6 particles with the Riesz repulsion 1/r⁶ in a periodic 2D cell

6 identical classical particles lie in a periodic cell of area 6, which is a 1 : 2 rectangle. They and their images interact by v(r) = 1/r⁶. Enclose e₀, the least value of the energy per particle e.

Bounds, including those on the frustration, are rounded outwards (lower ones down, upper ones up). Gaps come from the printed bounds.

The edges are 1.732, 3.464, and the wave exp(2πik·x) with indices (n₁ n₂) has k² = q/12, where q = 4n₁² + n₂². Take Ewald's split v = s + w with s = ∫ exp(−τr²) τ² dτ/Γ(3) over τ > π, and let a hat denote the Fourier transform. Then e = b + ½ Σ s(r) + ½ Σ m ŵ(k). The first sum is over a particle's partners and images, averaged over particles, and the second over k ≠ 0, with m = |Σ exp(2πik·x)|²/36. The constant is b = [ŵ(0) − w(0)]/2 = 1.291928195. Both sums are nonnegative, and a particle's own images give 0.000164, so e₀ ≥ 1.292.

A Bravais lattice fits if its reciprocal basis has integer indices with determinant ±6. The best found are:
basis | q | first three r (partners) | ½ Σ s | ½ Σ m ŵ | e, at most
(1 3) (1 −3) | 13, 13 | 1.041 (4), 1.155 (2), 1.732 (2) | 0.62291318 | 0.20630619 | 2.12114757
(0 3) (2 1) | 9, 17 | 0.866 (2), 1.19 (2), 1.291 (2) | 1.4643 | 0.3374 | 3.094
(0 3) (2 0) | 9, 16 | 0.866 (2), 1.155 (2), 1.443 (4) | 1.4763 | 0.3404 | 3.109
(1 2) (1 −4) | 8, 20 | 0.816 (2), 1.291 (4), 1.633 (2) | 2.24 | 0.44 | 3.98
None of 304 numerical descents beats the first.

Following Delsarte and Yudin, move a function g(x) = Σ g_k cos(2πk·x)/6 from the first sum to the second. Both stay nonnegative if g lies below s summed over images and g_k ≥ −ŵ(k), and the bound rises by [g₀ − g(0)]/2. Linear programs find g, and Taylor bounds on boxes prove the inequality. Gaps are relative to the 0.829 between b and the upper bound. Unused waves have g_k = 0, so their ½ Σ m ŵ is dropped, which is listed for the best trial on the same scale. The relaxed (dual) optimum can give an unused wave an impossible m ≤ −0.002, and the first with k² < 5.5 is named.
q up to | waves | lower bound | gap | dropped | violated | seconds
4 | 6 | 1.680 | 53% | 25% | m(1 1) = −0.29 | 0.1
8 | 14 | 1.914 | 25% | 25% | – | 0.2
13 | 20 | 2.0863 | 4.2% | 4.2% | – | 0.06
25 | 42 | 2.121024 | 0.015% | under 0.1% | – | 0.07 (second of two passes)
40 | 66 | 2.1211283 | 0.0023% | under 0.1% | – | 0.1
53 | 88 | 2.12114682 | 9.0×10⁻⁵% | under 0.1% | – | 0.09 (second of two passes)
So 2.12114682 ≤ e₀ ≤ 2.12114757. The smallest gaps also reflect the solver's tolerance, which tightens from row to row.

Some waves of the best certificate, with m averaged over those related by symmetry (uncertified; 0 means zero within the solvers' tolerance):
indices | number | q | k | ŵ | ŵ + g_k | m, relaxed | m, trial
(0 1) | 2 | 1 | 0.289 | 4.94 | 6.91 | 0 | 0
(0 2) | 2 | 4 | 0.577 | 1.60 | 1.99 | 0 | 0
(1 0) | 2 | 4 | 0.577 | 1.60 | 1.50 | 0 | 0
(1 1) | 4 | 5 | 0.645 | 1.13 | 0.808 | 0 | 0
(1 2) | 4 | 8 | 0.816 | 0.415 | 0.0013 | 0 | 0
(0 3) | 2 | 9 | 0.866 | 0.301 | 0.028 | 0 | 0
(1 3) | 4 | 13 | 1.041 | 0.0859 | 0 | 1 | 1
(0 4) | 2 | 16 | 1.155 | 0.0344 | 0.0034 | 0 | 0
(2 0) | 2 | 16 | 1.155 | 0.0344 | 0 | 1 | 1
(2 1) | 4 | 17 | 1.190 | 0.0255 | 0.0016 | 0 | 0
(1 4) | 4 | 20 | 1.291 | 0.0104 | 0.00057 | 0 | 0
(2 2) | 4 | 20 | 1.291 | 0.0104 | 0.106 | 0 | 0

The infinite triangular crystal has e = 2.07062827. This cell provably frustrates it, by between 0.0505 and 0.0506 per particle.